Raising a 2-RDM bound without knowing the answer: 5 electrons in 9 orbitals of Mg₃⁺ as a straight chain with spacing 4.80 Å

Mg₃⁺, as a straight chain with spacing 4.80 Å. It lies along z. We keep 5 electrons in 9 localized ROHF/cc-pVDZ orbitals of the doublet, and freeze the other 30. Filled in the mean field: 1 = s(Mg1), 2 = s(Mg3). Half filled: 3 = s(Mg2). Empty: 4 = px(Mg1), 5 = py(Mg1), 6 = py(Mg2), 7 = px(Mg3), 8 = pz(Mg1), 9 = pz(Mg3).

H = Σ h_pq E_pq + ½ Σ (pq|rs)(E_pq E_rs − δ_qr E_ps), where E_pq = a_p†a_q + b_p†b_q, and a and b annihilate up and down electrons. Our bounds are for this finite model, defined by these rounded integrals, with h_pq = h_qp, (pq|rs) = (qp|rs) = (rs|pq) and all others zero. Repulsion integrals under 3 were replaced by their mean field. All energies are in millihartree.
h11 = −889, h22 = −889, h33 = −954, h44 = −701, h55 = −701, h66 = −803, h77 = −701, h88 = −706, h99 = −706, h12 = −14, h13 = −34, h18 = −43, h19 = −1, h23 = −34, h28 = 1, h29 = 43, h38 = 15, h39 = −15, h47 = 1, h56 = −11, h89 = 3
(11|11) = 257, (11|22) = 66, (11|33) = 136, (11|44) = 242, (11|55) = 242, (11|66) = 123, (11|77) = 59, (11|88) = 245, (11|99) = 59, (22|22) = 257, (22|33) = 136, (22|44) = 59, (22|55) = 59, (22|66) = 123, (22|77) = 242, (22|88) = 59, (22|99) = 245, (33|33) = 259, (33|44) = 113, (33|55) = 113, (33|66) = 243, (33|77) = 113, (33|88) = 118, (33|99) = 118, (44|44) = 256, (44|55) = 226, (44|66) = 101, (44|77) = 54, (44|88) = 229, (44|99) = 54, (55|55) = 256, (55|66) = 102, (55|77) = 54, (55|88) = 229, (55|99) = 54, (66|66) = 256, (66|77) = 101, (66|88) = 105, (66|99) = 105, (77|77) = 256, (77|88) = 54, (77|99) = 229, (88|88) = 264, (88|99) = 54, (99|99) = 264
(13|13) = 23, (14|14) = 49, (15|15) = 49, (16|16) = 4, (18|18) = 52, (23|23) = 23, (26|26) = 4, (27|27) = 49, (29|29) = 52, (34|34) = 5, (35|35) = 5, (36|36) = 49, (37|37) = 5, (38|38) = 6, (39|39) = 6, (45|45) = 15, (48|48) = 15, (58|58) = 15, (79|79) = 15
(11|13) = −33, (11|18) = 13, (11|23) = 16, (11|29) = −6, (11|39) = 5, (22|13) = 16, (22|18) = 6, (22|23) = −33, (22|29) = −13, (22|38) = −5, (33|12) = 9, (33|13) = 38, (33|18) = 15, (33|19) = 3, (33|23) = 38, (33|28) = −3, (33|29) = −15, (33|38) = −15, (33|39) = 15, (44|12) = −3, (44|13) = −38, (44|23) = 12, (44|29) = −5, (44|38) = 6, (44|39) = 4, (55|12) = −3, (55|13) = −38, (55|23) = 12, (55|29) = −5, (55|38) = 6, (55|39) = 4, (66|12) = 9, (66|13) = 38, (66|18) = 17, (66|19) = 3, (66|23) = 38, (66|28) = −3, (66|29) = −17, (66|38) = −15, (66|39) = 15, (77|12) = −3, (77|13) = 12, (77|18) = 5, (77|23) = −38, (77|38) = −4, (77|39) = −6, (88|12) = −3, (88|13) = −36, (88|18) = −10, (88|23) = 13, (88|29) = −5, (88|38) = 10, (88|39) = 4, (99|12) = −3, (99|13) = 13, (99|18) = 5, (99|23) = −36, (99|29) = 10, (99|38) = −4, (99|39) = −10
(12|13) = 4, (12|23) = 4, (13|18) = 5, (13|23) = 7, (13|38) = −6, (13|39) = 3, (14|34) = −15, (14|48) = −3, (15|35) = −15, (15|36) = 4, (15|58) = −3, (16|26) = 4, (16|36) = 14, (18|38) = −14, (23|29) = −5, (23|38) = −3, (23|39) = 6, (26|36) = 14, (27|37) = −15, (27|79) = 3, (29|39) = −14, (36|68) = −3, (36|69) = 3

We want a good lower bound on the energy E of the lowest doublet, and will compare with a trial state only at the end. The variational 2-RDM (two-electron reduced density matrix) lower bound, or bootstrap, is a semidefinite program. Its unknowns are the one- and two-body moments (expectation values), and it minimizes ⟨H⟩ under conditions that the true state meets. The moments that it finds, the minimizer, need not be those of any state. They can be taken real, and averaged over spin rotations and the changes of orbitals' signs that leave H unchanged. For an open shell, averaging over rotations makes the program smaller but the bound weaker. We start with the sum rules ⟨N⟩ = 5, ⟨E_pq N⟩ = 5⟨E_pq⟩ and ⟨S²⟩ = ¾, and with ⟨O†O⟩ ≥ 0 for every O that removes two electrons (the P condition), adds two (Q) or moves one (G). At each step we try further conditions, going on to larger ones, up to a limit, if none gains much. We shortlist them by their results, and from that list keep the cheapest that gains at least nine tenths as much as the best.

For orbital 1, say, α1 = a1†a1, β1 = b1†b1, α1′ = 1 − α1, n1 = E11, m1 = 2 − n1, q1 = n1 − 1, S1 is its spin, and z1, s1 and d1 project on zero, single and double occupation. Numbers are computed in floating point unless they are called proved. Proved bounds are rounded outwards. Unproved energies and gains can be off by 1 in their last digit, as we round them so that they add up. Working uses the printed numbers, an expectation value given without working uses the unrounded moments, and a 0 may be a small number rounded.

Step 1. P, Q and G give −3282.353. We show a few of the moments, rounded, in units of 10⁻⁴.
moment | meaning | minimizer
m1 | holes in s(Mg1) | 1840
m2 | holes in s(Mg3) | 1622
n9 | electrons in pz(Mg3) | 713
m2n9 | holes in s(Mg3) times electrons in pz(Mg3) | 1312
m1n8 | holes in s(Mg1) times electrons in pz(Mg1) | 1114
m2n7 | holes in s(Mg3) times electrons in px(Mg3) | 951
S2·S3 | spin correlation of s(Mg3) and s(Mg2) | −349
S1·S3 | spin correlation of s(Mg1) and s(Mg2) | −320
S1·S9 | spin correlation of s(Mg1) and pz(Mg3) | 92
E92² | a pair from s(Mg3) to pz(Mg3) | −3037
E81² | a pair from s(Mg1) to pz(Mg1) | −2861
E72² | a pair from s(Mg3) to px(Mg3) | −2809

Erdahl's T1 condition is ⟨O†O + OO†⟩ ≥ 0 for any sum O of products of three annihilators. The three-body terms cancel. T2 is like T1, but for products of a creator followed by two annihilators. The negative eigenvalues of the whole T1 matrix, over spin orbitals, add up to −2381 in those units, with most weight on products of the orbitals 336 (12%), 229 (7%), 129 (6%) and 118 (6%). Those of T2 add up to −15835, led by 9†39 (3%), 8†38 (3%), 2†23 (3%) and 9†26 (2%).

To find the numbered tests, we scan thousands of simple inequalities at the minimizer, and pick a few that it breaks, favouring short ones with a large estimated gain.

(1) An odd number of electrons in py(Mg2) and pz(Mg1) leaves a net spin. With Y = 2 q3 + n6 + n8 − 1 and T = S6 − S8, Y + 2Tz is odd, so its square is at least 1, and averaging over rotations gives 3Y² + 4T² ≥ 3.
⟨Y²⟩ = ⟨5 − 4 q3 − n6 − n8 − 4 s3 + 2 d6 + 2 d8 + 4 q3n6 + 4 q3n8 + 2 n6n8⟩ = 50000 − 4(329) − 427 − 603 − 4(9441) + 2(203) + 2(254) + 4(−345) + 4(−183) + 2(270) = 9232
⟨T²⟩ = ⟨¾ s6 + ¾ s8 − 2 S6·S8⟩ = ¾(20) + ¾(94) − 2(14) = 57.5
⟨3Y² + 4T² − 3⟩ = 3(9232) + 4(57.5) − 30000 = −2074, which is impossible.

(2) The spin of s(Mg1) can couple to pz(Mg3) only while that holds one electron, and S1·S9 is −¾ in a singlet and ¼ in a triplet. So S1·S9 ≤ ¼ s9.
⟨¼ s9 − S1·S9⟩ = ¼(144) − 92 = −56, which is impossible.

T2′ extends T2 by letting each of its two squares add its own single annihilators, on any of the same orbitals, to O. Braces limit O to some orbitals. Three sets in braces give the orbitals for each of O's three factors. We can ask that a few orbitals have a positive reduced density matrix, with only the electron numbers and spins that the other orbitals can complete. Its higher moments are new unknowns, shared with any other condition on those orbitals. Three-positivity is ⟨O†O⟩ ≥ 0 for every O with terms of degree one and three, with the three-body moments as new unknowns.
A condition's cost is its number of Lagrange multipliers: one for an equation or inequality, and r(r + 1)/2 for each spin block with r rows, which makes 10044 for P, Q and G. Its least eigenvalue is that of its matrix at the current minimizer, in the moments' units, with a row for each distinct product of operators. Its gain is the rise in the bound when we add it and solve again. A density matrix has a row for each allowed state. Higher moments are chosen to make the least eigenvalue as large as possible, even where kept conditions share them.
To search for good orbitals for a type of condition, we estimate the gains of many choices, solve with up to three of the most promising, and list the best. Other candidates may just take the orbitals of a numbered test. In all we solve with 10 conditions, and list 7.
condition | cost | least eigenvalue | gain
(2) alone | 1 | – | 0.014
T1 on {3}{6}{1,2,3,8} | 34 | −160 | 1.175
density matrix of {3,6,8} | 104 | −5.5 | 0.070
T1 on {1,2,3,6} | 220 | −169 | 1.249
density matrices of {1,2,3}, {1,3,8}, {1,6,9} and {2,3,9} | 416 | −17 | 1.190
T2′ on {1,2,9}†{3,9}{2,8,9} | 1066 | −97 | 0.301
three-positivity on {2,3,9} | 1094 | −109 | 0.641
We keep T1 on {3}{6}{1,2,3,8}, and the bound rises to −3281.178.

Step 2. From here on we mostly pick moments that have changed a lot, or that a test below depends on.
moment | meaning | last minimizer | minimizer
n9 | electrons in pz(Mg3) | 713 | 677
S1·S3 | spin correlation of s(Mg1) and s(Mg2) | −320 | −158
S2·S3 | spin correlation of s(Mg3) and s(Mg2) | −349 | −223
S3·S5 | spin correlation of s(Mg2) and py(Mg1) | 30 | 51
E93 | an electron from s(Mg2) to pz(Mg3) | −711 | −539

The negative eigenvalues of T1 add up to −2245, led by 239 (13%), 129 (7%), 229 (6%) and 118 (5%). Those of T2 add up to −13887, led by 9†39 (4%), 8†38 (4%), 2†23 (4%) and 2†12 (2%).

(3) The spin of s(Mg2) can couple to py(Mg1) only while that holds one electron. So S3·S5 ≤ ¼ s5.
⟨¼ s5 − S3·S5⟩ = ¼(8) − 51 = −49, which is impossible.

(4) W = S3·S9 − 2 S1·S9 vanishes unless pz(Mg3) has an unpaired electron. If only orbital 3 has one too, W ≥ −¾, and if only 1 has, W ≥ −½. If both have, W is −¼ in the quartet and ¼ ± ½√7 in the doublets. So, rounding down, W ≥ −(9/8) s9.
⟨(9/8) s9 + S3·S9 − 2 S1·S9⟩ = (9/8)(83) + (−91) − 2(68) ≈ −134, which is impossible.

We solve with 14 conditions, and list 10.
condition | cost | least eigenvalue | gain
(3) alone | 1 | – | 0.012
(4) alone | 1 | – | 0.030
density matrix of {3,5} | 15 | −25 | 0.012
density matrix of {1,3,9} | 104 | −7.5 | 0.132
T1 on {1,2,3,6} | 220 | −63 | 0.114
density matrices of {1,3,8}, {2,3,9} and {3,8,9} | 312 | −6.7 | 1.085
T2′ on {1,2,8,9}†{3}{3,8,9} | 501 | −94 | 0.455
T2′ on {2,3,9} | 606 | −94 | 0.412
three-positivity on {2,3,9} | 1094 | −104 | 0.588
T1 on {2,9}{1,2,3,7}{1,2,7,8,9} | 1171 | −98 | 0.660
The last addition has cut the gain of T1 on {1,2,3,6} from 1.249 to 0.114. We keep the density matrices of {1,3,8}, {2,3,9} and {3,8,9}, and the bound rises to −3280.093.

Step 3.
moment | meaning | last minimizer | minimizer
n9 | electrons in pz(Mg3) | 677 | 628
q3 | excess electrons in s(Mg2) | 361 | 173
z2 | s(Mg3) empty | 547 | 521
S3·S9 | spin correlation of s(Mg2) and pz(Mg3) | −91 | −9
E31 | an electron from s(Mg1) to s(Mg2) | 556 | 433

The negative eigenvalues of T1 add up to −1298, led by 239 (11%), 118 (8%), 229 (7%) and 227 (7%). Those of T2 add up to −9478, led by 2†23 (4%), 1†13 (4%), 9†39 (3%) and 2†12 (3%).

(5) This tests the amplitude for moving a pair from s(Mg3) to px(Mg3) with the T1 operators u = a2b2a9, v = a2b3a9, w = b2a3a9 and x = a7b7a9, writing (u,v) for ⟨u†v + vu†⟩.
(u,u) = ⟨α2β2α9 + α2′β2′α9′⟩ = ⟨½ n9 + z2 − ½ m2n9⟩ = 259
(v,v) = ⟨α2β3α9 + α2′β3′α9′⟩ = ⟨¼ m2 + ¼ n9 − ¼ m2q3 − ¼ m2n9 + ¼ q3n9 − ⅓ S2·S3 + ⅓ S2·S9 − ⅓ S3·S9⟩ = 188
(w,w) = ⟨β2α3α9 + β2′α3′α9′⟩ = ⟨¼ m2 + ¼ n9 − ¼ m2q3 − ¼ m2n9 + ¼ q3n9 − ⅓ S2·S3 − ⅓ S2·S9 + ⅓ S3·S9⟩ = 180
(x,x) = ⟨α7β7α9 + α7′β7′α9′⟩ = ⟨1 − n7 − ½ n9 + d7 + ½ n7n9⟩ = 9434
(u,v) = ⟨−b3†b2α2′ + b3†b2α9⟩ = ⟨−½ E32m2 + ⅓ E32n9 + ⅙ E92E39⟩ = 83
(u,w) = ⟨a3†a2β2′ − a3†a2α9⟩ = ⟨½ E32m2 − ⅙ E32n9 + ⅙ E92E39⟩ = −84
(u,x) = ⟨a7†b7†b2a2⟩ = ⟨½ E72²⟩ = −1437
(v,w) = ⟨−a2†b3†b2a3⟩ = ⟨⅔ S2·S3⟩ = −98
(v,x) = ⟨a7†b7†b3a2⟩ = ⟨½ E72E73⟩ = 200
(w,x) = ⟨−a7†b7†b2a3⟩ = ⟨−½ E72E73⟩ = −200
For O = 6u − 2v + 2w + x, (O,O) = 36(259) + 4(188) + 4(180) + 9434 − 24(83) + 24(−84) + 12(−1437) − 8(−98) − 4(200) + 4(−200) = −1838, which is impossible.

We solve with 14 conditions, and list 9.
condition | cost | least eigenvalue | gain
(5) alone | 1 | – | 0.140
density matrices of {1,3,5}, {3,4,5} and {3,5,6} | 312 | −6.0 | 0.173
T2′ on {1,3,5} | 606 | −57 | 0.049
three-positivity on {1,3,5} | 1094 | −32 | 0.106
T1 on {2,9}{1,2,3,7}{1,2,7,8,9} | 1171 | −77 | 0.472
density matrices of {1,2,3,9} and {2,3,7,9} | 1694 | −5.1 | 1.410
T1 on {1,2,3,4,7,9} | 2695 | −76 | 0.543
T2′ on {1,2,3,9} | 2928 | −187 | 0.357
T2′ on {1,2,8,9}†{1,2,3}{1,2,3,8,9} | 5131 | −178 | 0.449
We keep the density matrices of {1,2,3,9} and {2,3,7,9}, and the bound rises to −3278.683.

Step 4.
moment | meaning | last minimizer | minimizer
q3 | excess electrons in s(Mg2) | 173 | −5
S2·S3 | spin correlation of s(Mg3) and s(Mg2) | −147 | −63
S3·S4 | spin correlation of s(Mg2) and px(Mg1) | 30 | 42
S3·S5 | spin correlation of s(Mg2) and py(Mg1) | 44 | 51
E92E93 | electrons from s(Mg3) to pz(Mg3) and from s(Mg2) to pz(Mg3) | 309 | 408

The negative eigenvalues of T1 add up to −673, led by 118 (15%), 115 (13%), 114 (10%) and 133 (8%). Those of T2 add up to −5703, led by 8†38 (6%), 2†23 (4%), 8†28 (3%) and 2†28 (3%).

(6) An odd number of electrons in s(Mg2) leaves a net spin. With Y = q3 and T = S3 − 2 S4 − 2 S5, Y + 2Tz is odd, so 3Y² + 4T² ≥ 3.
⟨Y²⟩ = ⟨1 − s3⟩ = 10000 − 9712 = 288
⟨T²⟩ = ⟨¾ s3 + 3 s4 + 3 s5 − 4 S3·S4 − 4 S3·S5 + 8 S4·S5⟩ = ¾(9712) + 3(2) + 3(5) − 4(42) − 4(51) + 8(1) = 6941
⟨3Y² + 4T² − 3⟩ = 3(288) + 4(6941) − 30000 = −1372, which is impossible.

Doublet or quartet limits O to that spin.
We solve with 13 conditions, and list 11.
condition | cost | least eigenvalue | gain
(6) for every choice of orbitals | 252 | – | 0.055
density matrices of {1,3,5}, {2,3,8}, {3,4,5} and {3,5,6} | 416 | −7.9 | 0.421
T2′ on {2,3,8} | 606 | −99 | 0.128
T1 on {1,2,3,4,5,8} | 2695 | −67 | 0.297
T1 on {1,2,3,4,7,9} | 2695 | −7.6 | 0.005
T2′ on {1,2,4,5,8}†{3,8}{1,2,3,4,5,8} | 7363 | −100 | 0.349
T2′ on {1,3,4,5,8} | 10455 | −70 | 0.318
T2 on {2,4,5,6,8}†{1,2,3,6}{3,4,5,8} | 14940 | −87 | 0.412
T1 on {1,2,3,4,5,7,8,9} | 15792 | −68 | 0.317
all of T1 | 32490 | −69 | 0.630
quartet T2 | 52650 | −54 | 0.267
We keep all of T1, and the bound rises to −3278.053.

Step 5.
moment | meaning | last minimizer | minimizer
n5 | electrons in py(Mg1) | 434 | 432
n7 | electrons in px(Mg3) | 471 | 464
q3 | excess electrons in s(Mg2) | −5 | −56
S1·S3 | spin correlation of s(Mg1) and s(Mg2) | −154 | −95
E41² | a pair from s(Mg1) to px(Mg1) | −2609 | −2649

The negative eigenvalues of T2 add up to −4594, led by 8†38 (6%), 2†23 (4%), 8†28 (3%) and 5†38 (3%).

(7) W = 3 S1·S5 − S3·S5 vanishes unless py(Mg1) has an unpaired electron. If only orbital 1 has one too, W ≥ −9/4, and if only 3 has, W ≥ −¼. If both have, W is ½ in the quartet and −½ ± ½√13 in the doublets. So, rounding down, W ≥ −(19/8) s5.
⟨(19/8) s5 + 3 S1·S5 − S3·S5⟩ = (19/8)(4) + 3(−6) − 37 = −45.5, which is impossible.

(8) An odd number of electrons in s(Mg2) leaves a net spin. With Y = q3 and T = S3 − 2 S5 − 2 S7, Y + 2Tz is odd, so 3Y² + 4T² ≥ 3.
⟨Y²⟩ = ⟨1 − s3⟩ = 10000 − 9790 = 210
⟨T²⟩ = ⟨¾ s3 + 3 s5 + 3 s7 − 4 S3·S5 − 4 S3·S7 + 8 S5·S7⟩ = ¾(9790) + 3(4) + 3(1) − 4(37) − 4(0) + 8(0) = 7209.5
⟨3Y² + 4T² − 3⟩ = 3(210) + 4(7209.5) − 30000 = −532, which is impossible.

condition | cost | least eigenvalue | gain
(7) alone | 1 | – | 0.015
density matrix of {3,5,7} | 104 | −4.4 | 0.008
(8) for every choice of orbitals | 252 | – | 0.033
density matrices of {1,3,5}, {2,3,8}, {3,4,5} and {3,5,6} | 416 | −6.5 | 0.284
T2′ on {1,2,3,4,5,8} | 30201 | −99 | 0.541
We keep T2′ on {1,2,3,4,5,8}, and the bound rises to −3277.512.

Step 6.
moment | meaning | last minimizer | minimizer
n5 | electrons in py(Mg1) | 432 | 418
z1 | s(Mg1) empty | 623 | 576
S1·S3 | spin correlation of s(Mg1) and s(Mg2) | −95 | −60
S3·S5 | spin correlation of s(Mg2) and py(Mg1) | 37 | 0
E81E83 | electrons from s(Mg1) to pz(Mg1) and from s(Mg2) to pz(Mg1) | 335 | 411

The negative eigenvalues of T2 add up to −1866, led by 7†26 (4%), 9†26 (4%), 6†56 (3%) and 5†56 (3%).

(9) An odd number of electrons in px(Mg1), py(Mg1) and pz(Mg1) leaves a net spin. With Y = 2 m1 − n4 − n5 − n8 − 1 and T = S4 − S5 + S8, Y + 2Tz is odd, so 3Y² + 4T² ≥ 3.
⟨Y²⟩ = ⟨1 + 3 n4 + 3 n5 + 3 n8 + 8 z1 + 2 d4 + 2 d5 + 2 d8 − 4 m1n4 − 4 m1n5 − 4 m1n8 + 2 n4n5 + 2 n4n8 + 2 n5n8⟩ = 10000 + 3(410) + 3(418) + 3(504) + 8(576) + 2(205) + 2(206) + 2(224) − 4(783) − 4(797) − 4(926) + 2(0) + 2(0) + 2(1) = 9852
⟨T²⟩ = ⟨¾ s4 + ¾ s5 + ¾ s8 − 2 S4·S5 + 2 S4·S8 − 2 S5·S8⟩ = ¾(0) + ¾(6) + ¾(55) − 2(0) + 2(0) − 2(0) ≈ 46
⟨3Y² + 4T² − 3⟩ = 3(9852) + 4(46) − 30000 = −260, which is impossible.

condition | cost | least eigenvalue | gain
(9) alone | 1 | – | 0.023
density matrices of {1,3,5}, {2,3,8}, {3,4,5} and {3,5,6} | 416 | −0.79 | 0.029
T2′ on {1,3,4,5,6,8} | 30201 | −17 | 0.195
T2′ on {3,5,6,8,9}†{1,2,3,5,8,9}{2,3,5,6,8,9} | 36690 | −23 | 0.154
We keep T2′ on {1,3,4,5,6,8}, and the bound rises to −3277.317.

We stop here, as the conditions' gains have become small next to their total so far.

How much is still missing? The bound has risen by 5.036, while the sum of T2's negative eigenvalues, in units of 10⁻³, has gone from −1583 to −110. But that sum can't see what T2 itself misses, so a small one doesn't mean a small gap. To know, we need an upper bound.
A configuration lists the number of electrons in each orbital. The upper bound comes from a trial state, here the lowest doublet eigenvector, at −3276.726. Its main configurations, with their weights rounded down, are 221000000 87.8%, 201000002 2.1%, 021000020 1.9%, 201000200 1.9%, 021020000 1.7%, 021200000 1.7%. So the gap was 5.627 and is now 0.591, with 89% of it closed.

These six additions cost 94932. Leaving out each addition in turn would lose 0.000, 0.001, 0.615, 0.280, 0.267 and 0.195. So T1 on {3}{6}{1,2,3,8} could now be dropped. For comparison, P, Q and G would leave 2.575 with all of T1 at a cost of 32490, or 2.136 with all of T2′ at a cost of 332028.

For the member of the multiplet with Sz = S, which S₊ annihilates, instead of the average over rotations, P, Q and G alone would cost 29151 and leave an energy gap of 1.917.

For the conditions that we kept, the Lagrange multipliers write H as a constant plus terms with nonnegative expectation values (a sum-of-squares certificate, too long to print). Rounding them and the trial state, checking in exact arithmetic and rounding the result outwards proves −3277.318 ≤ E ≤ −3276.725.
Evaluating the certificate in the trial state shows where the remaining gap is, rounded so as to add up: 0.080 in P, 0.165 in G, 0.001 in the density matrices of {1,3,8}, {2,3,9} and {3,8,9}, 0.070 in the density matrices of {1,2,3,9} and {2,3,7,9}, 0.099 in all of T1, 0.082 in T2′ on {1,2,3,4,5,8} and 0.094 in T2′ on {1,3,4,5,6,8}. The other conditions have under 0.001 each.